Spectral gap of a quantum graph with 13 vertices and 21 wires

The wires are AB, AD, AF, BC, BE, CI, CL, DE, DF, DK, EI, FG, GH, GJ, GM, HI, HJ, HK, JM, KL, LM of length 1. The Hamiltonian is −d²/dx², with ψ continuous and outgoing slopes that add up to zero at each vertex, so λ₁ = 0. Bound the gap λ₂. Does deleting a wire raise it or lower it?

Bounds are rounded outwards (lower ones down, upper ones up). Percentages and ratios come from the printed bounds.

No single cut disconnects the graph, so rearrangement compares it with a ring of the same length 21: λ₂ ≥ 4π²/441 ≥ 0.0895.

From above, take ψ linear on each wire, with A = −8, B = −9, C = −4, D = −6, E = −8, F = −3, G = 7, H = 5, I = −3, J = 10, K = 1, L = 3, M = 9.

wire | ℓ | ∫ψ′² | ∫ψ | ∫ψ²
AB | 1 | 1 | −17/2 | 217/3
AD | 1 | 4 | −7 | 148/3
AF | 1 | 25 | −11/2 | 97/3
BC | 1 | 25 | −13/2 | 133/3
BE | 1 | 1 | −17/2 | 217/3
CI | 1 | 1 | −7/2 | 37/3
CL | 1 | 49 | −1/2 | 13/3
DE | 1 | 4 | −7 | 148/3
DF | 1 | 9 | −9/2 | 21
DK | 1 | 49 | −5/2 | 31/3
EI | 1 | 25 | −11/2 | 97/3
FG | 1 | 100 | 2 | 37/3
GH | 1 | 4 | 6 | 109/3
GJ | 1 | 9 | 17/2 | 73
GM | 1 | 4 | 8 | 193/3
HI | 1 | 64 | 1 | 19/3
HJ | 1 | 25 | 15/2 | 175/3
HK | 1 | 16 | 3 | 31/3
JM | 1 | 1 | 19/2 | 271/3
KL | 1 | 4 | 2 | 13/3
LM | 1 | 36 | 6 | 39
all | 21 | 456 | −6 | 795

With its mean removed, λ₂ ≤ 456/(795 − (−6)²/21) = 1064/1851 ≤ 0.5749.

On all such functions, ∫ψ′² − 0.57∫ψ² has the diagonal (2.43, 2.43, 2.43, 3.24, 2.43, 2.43, 3.24, 3.24, 2.43, 2.43, 2.43, 2.43, 2.43) and the off-diagonals −1.095 for ℓ = 1. Of its pivots 2.43, 1.94, 1.81, 2.58, 0.762, −1.92, 3.87, 2.93, 2.66, 1.43, 2.35, 1.85, 0.037, one is negative, so these functions' gap exceeds 0.57. The rest of a general ψ vanishes at the vertices, adds its energy without a cross term, and costs at least π². By Cauchy–Schwarz, 1/λ₂ ≤ 1/0.57 + 1/π², so λ₂ ≥ 0.5388. Dividing the wires into equal elements, the same two arguments give:

length | nodes | lower | upper | width/upper | time
1 | 13 | 0.542 | 0.575 | 5.7% | 3 ms
1/2 | 34 | 0.5471 | 0.5549 | 1.4% | 3 ms
1/4 | 76 | 0.5482 | 0.5502 | 0.36% | 7 ms
1/8 | 160 | 0.54849 | 0.54898 | 0.089% | 20 ms

On a wire of length ℓ, a solution of energy k² is fixed by its end values, which allows an exact count. The number of levels below k² is Σ⌊kℓ/π⌋ plus the number of negative Gaussian pivots of the vertex matrix with diagonal Σ cot kℓ and off-diagonals −1/sin kℓ.

Here every kℓ is below π, so only the pivots count.

k | pivots, A to M | count
0.74066 | 3.28, 2.61, 2.44, 3.47, 1.01, −2.75, 5.17, 3.95, 3.53, 1.91, 3.16, 2.48, 7.2×10⁻⁵ | 1
0.74067 | 3.28, 2.61, 2.44, 3.47, 1.01, −2.75, 5.17, 3.95, 3.53, 1.91, 3.16, 2.48, −0.00013 | 2

The count alone gives 0.548577 ≤ λ₂ ≤ 0.548593, and its lower bound is 6.1 times the first one.

Deleting a wire removes both a connection and some length. The same count is repeated for each wire.

deleted | trial ψ at its vertices | new λ₂ ≥ | new λ₂ ≤ | change of midpoint
FG | −3, 7 | 0.32694 | 0.32695 | −40%
HI | 5, −3 | 0.38290 | 0.38291 | −30%
CL | −4, 3 | 0.41023 | 0.41024 | −25%
DK | −6, 1 | 0.41299 | 0.41300 | −25%
LM | 3, 9 | 0.42558 | 0.42559 | −22%
AF | −8, −3 | 0.49379 | 0.49380 | −10%
BC | −9, −4 | 0.46973 | 0.46974 | −14%
EI | −8, −3 | 0.47866 | 0.47867 | −13%
HJ | 5, 10 | 0.53021 | 0.53022 | −3.3%
HK | 5, 1 | 0.49646 | 0.49647 | −9.5%
DF | −6, −3 | 0.52851 | 0.52852 | −3.7%
GJ | 7, 10 | 0.58579 | 0.58580 | +6.8%
AD | −8, −6 | 0.56787 | 0.56788 | +3.5%
DE | −6, −8 | 0.55092 | 0.55093 | +0.43%
GH | 7, 5 | 0.56379 | 0.56380 | +2.8%
GM | 7, 9 | 0.58786 | 0.58787 | +7.2%
KL | 1, 3 | 0.53727 | 0.53728 | −2.1%
AB | −8, −9 | 0.56166 | 0.56167 | +2.4%
BE | −9, −8 | 0.59019 | 0.59020 | +7.6%
CI | −4, −3 | 0.55056 | 0.55057 | +0.36%
JM | 10, 9 | 0.61351 | 0.61352 | +12%

Among these, the largest rise is 12%, for JM, and the largest fall is 40%, for FG.